The saturation field of the spin-1 XXZ J₁–J₂ chain with biquadratic exchange

Each site n ∈ ℤ has a spin Sₙ of length 1 (ħ = 1), and

H = H₀ − h Sᶻ_total, with H₀ = Σₙ [SˣₙSˣₙ₊₁ + SʸₙSʸₙ₊₁ + 0.25 (SᶻₙSᶻₙ₊₁ + SᶻₙSᶻₙ₊₂) + SˣₙSˣₙ₊₂ + SʸₙSʸₙ₊₂ − 0.5 (Sₙ·Sₙ₊₁)²].

Bracket h_sat, the least h at which the polarized state is a ground state.

Bounds and percentage ranges are rounded outwards (lower ends down, upper ends up), sometimes with a tiny safety margin. Excesses come from the printed numbers.

The polarized state has ⟨H₀⟩ = 2 × 0.25 × 1 − 0.5 × 1 = 0 per site. A magnon (one spin lowered by a step) of momentum k costs h + T(k), with T(k) = −1 + 2 cos k + 2 cos 2k.

With u = cos k, h + T = h + 4u² + 2u − 3. This is h + 3 at k = 0 and h − 1 at k = π. Over all k, the largest root in h occurs at cos k = −1/4. Below it a magnon lowers the energy, so h_sat ≥ h₁ = 3.25, where h + T = 4(u + 0.25)².

N magnons that change H₀ by E prove h_sat ≥ −E/N. A site named twice is lowered twice. On Bloch sums of the magnon pairs S₁S₁, S₁S₂, S₁S₃ and S₁S₄ with momentum 0, H₀ changes by [[−4, 3, 2, 0], [3, −0.25, 2, 2], [2, 2, −1.75, 2], [0, 2, 2, −2]], with lowest level at most −6.3082, so h_sat ≥ 3.1541, not yet above h₁. Each row below limits the span from the first magnon to the last, in sites, which cramps the larger N.

N | greatest span | states | momentum | mean span | h_sat ≥ | above h₁?
2 | 48 | 49 | 0 | 3.6 | 3.2933 | yes
3 | 24 | 324 | 0.58π | 11.9 | 3.2599 | yes
4 | 12 | 430 | 0 | 7.7 | 3.1760 | no
5 | 8 | 378 | 0.59π | 6.6 | 2.8289 | no
6 | 6 | 216 | 0 | 5.5 | 2.5133 | no

The two magnons favour S₁S₁ (34%), S₁S₄ (14%) and S₁S₆ (12%), with the rest spread over other configurations.

From above, H is the sum of the translates of

K = (1/2) (Sˣ₁Sˣ₂ + Sʸ₁Sʸ₂ + Sˣ₂Sˣ₃ + Sʸ₂Sʸ₃) + (1/8) (Sᶻ₁Sᶻ₂ + Sᶻ₂Sᶻ₃) + Sˣ₁Sˣ₃ + Sʸ₁Sʸ₃ + (1/4) Sᶻ₁Sᶻ₃ − (1/4) [(S₁·S₂)² + (S₂·S₃)²] − h[(1/3) (Sᶻ₁ + Sᶻ₂ + Sᶻ₃)],

whose polarized state lies below all its states with 1, 2, 3 and 4 magnons beyond h ≈ 4.12500, 3.510, 2.535 and 1.755 respectively (no larger number needs more than the highest of these), so h_sat ≤ 4.12501. Longer runs of sites, and added terms that cancel between translates, give these upper bounds:

cluster | equal shares | best terms added | excess over 3.2933 | time
S₁S₂S₃ | 4.12501 | 3.417 | 3.8% | 0.08 s
S₁…S₄ | 3.776 | 3.378 | 2.6% | 0.1 s
S₁…S₅ | 3.690 | 3.374 | 2.5% | 0.3 s

So 3.2933 ≤ h_sat ≤ 3.374, which exceeds h₁ by 1.3 to 3.9%. The lower bound comes from the row with N = 2 and greatest span 48, and the upper from the row S₁…S₅, by separate certificates that are not printed.

With coupling g on (Sₙ·Sₙ₊₁)², and 2, 3 and 4 magnons kept within spans of only 32, 16 and 10 sites, which can understate or hide their binding:

g | h₁ | reached at | from 2 to 4 magnons | best upper bound on S₁…S₅
−0.25 | 3.25 | cos k = −1/4 | not needed | 3.2501
−0.75 | 3.25 | cos k = −1/4 | 3.7189 (N = 2) | 3.8595
−1 | 3.25 | cos k = −1/4 | 4.2649 (N = 2) | 4.3958
−1.5 | 3.25 | cos k = −1/4 | 5.4452 (N = 2) | 5.5447
−2 | 3.25 | cos k = −1/4 | 6.6632 (N = 2) | 6.7408